Bosons in a Landau level at ν = 20 with V₀, V₂ and V₄ repulsion: bounds in the thermodynamic limit

Bosons are restricted to a Landau level of the infinite plane, at filling ν = 20. Pairs of relative angular momentum m have the energies V₀ = 1, V₂ = 0.8 and V₄ = 0.6, and the others none. The magnetic length is 1. Bound e, the least energy per particle of a translation-invariant state.

Bounds are rounded outwards (lower ones down, upper ones up). Gaps come from the printed numbers.

Uncorrelated bosons have e₀ = 2ν Σ V_m = 96. A condensate with one vortex per cell has e = ν Σ_G u(G) over the reciprocal lattice, with u = Σ V_m L_m(G²) exp(−G²/2) = (12/5 − 4 G² + (11/5) G⁴ − (2/5) G⁶ + (1/40) G⁸) exp(−G²/2). Averaged over translations, these bound e from above. Each u is taken at the unrounded G, and r collects the further shells and the rounding.
Triangular, G ≈ 0, 2.69, 4.67, 5.39: 20·[2.4 + 6·0.151 + 6·0.0459 + 6·0.00484 + r] ≤ 72.25, with r ≈ 0.002.
Square, G ≈ 0, 2.51, 3.54, 5.01: 20·[2.4 + 4·0.167 + 4·0.241 + 4·0.0171 + r] ≤ 82.37, with r ≈ 0.018.
Centred rectangular of aspect 7.5 (the best of 32 further shapes), G ≈ 0, 1.29, 2.59, 3.88: 20·[2.4 + 2·0.0821 + 2·0.155 + 2·0.193 + r] ≤ 68.33, with r ≈ 0.156.

The pair projector on m has the Fourier transform 4π L_m(q²) exp(−q²/2), with Laguerre's L_m. A positive-definite interaction costs at least its Hartree energy less its self-energy, which for that projector is ν − (−1)^m per particle. Pairs with odd m don't occur, so their energies can be changed freely, and the others can be lowered. So use any pair energies w_m with w_m ≤ V_m for even m and P(x) = Σ w_m L_m(x) ≥ 0 for x = q² ≥ 0. Then e ≥ 19 Σ_even w_m + 21 Σ_odd w_m.
With w₀, …, w₃ = 1, 0.179, 0.8, −0.001, Σ w_m L_m(x) = 1.978 − 1.776 x + 0.797 x²/2! + 0.001 x³/3!. An exact root count shows P ≥ 0, with a local minimum of 0.0011 at q ≈ 1.49. So e ≥ 19·1.8 + 21·0.178 ≥ 37.93.
With w₀, …, w₇ = 1, 0.423, 0.8, −0.107, 0.6, 0.282, 0, −0.025, Σ w_m L_m(x) = 2.973 − 5.337 x + 6.374 x²/2! − 4.238 x³/3! + 1.135 x⁴/4! + 0.243 x⁵/5! − 0.175 x⁶/6! + 0.025 x⁷/7!. An exact root count shows P ≥ 0, with local minima of 0.00025 at q ≈ 1.19, 0.0035 at q ≈ 2.35 and 5.7 at q ≈ 5.03. So e ≥ 19·2.4 + 21·0.573 ≥ 57.63.

The table gives the best such bound, with w_m to six places, as more m are used, so its rows are separate certificates that can beat the more coarsely rounded working above. It also describes the dual optimum (uncertified): the rings where P = 0, which carry all its structure factor, and its pairs per particle in each channel, which would be 40 without correlations.
m ≤ | e ≥ | gap | first rings, q | pairs, m = 0, 2, … | time
1 | 19.00 | 178% | – | 19.0 | 0.1 s
3 | 37.97 | 110% | 1.49 | 36.2, 2.26 | 0.3 s
5 | 53.26 | 54% | 1.25, 2.59 | 49.3, 0, 6.58 | 0.3 s
7 | 57.64 | 39% | 1.19, 2.35 | 53.5, 0.58, 6.22, 58.6 | 0.3 s
9 | 57.64 | 39% | 1.19, 2.35 | 53.5, 0.65, 6.04, 58.3 | 0.3 s
13 | 57.87 | 38% | 1.17, 2.35, 4.95 | 54.1, 2.35, 3.19, 52.5 | 0.5 s
21 | 57.92 | 38% | 1.17, 2.36, 4.90 | 54.2, 3.03, 2.12, 51.0 | 0.4 s
33 | 57.92 | 38% | 1.17, 2.36, 4.89 | 54.3, 3.04, 2.01, 50.8 | 0.7 s
So 57.92 ≤ e ≤ 68.33, with the lower bound from the row m ≤ 21, whose own certificate isn't printed. Gaps are shares of e₀ − 68.33 = 27.67, and include the trial state's error.

Other fillings, with m ≤ 21:
ν | e ≥ | e ≤ | best state tried
2/3 | 0.96 | 2.28 | centred rectangular of aspect 7.5
3/2 | 3.21 | 5.13 | centred rectangular of aspect 7.5
3 | 7.41 | 10.25 | centred rectangular of aspect 7.5
6 | 16.14 | 20.50 | centred rectangular of aspect 7.5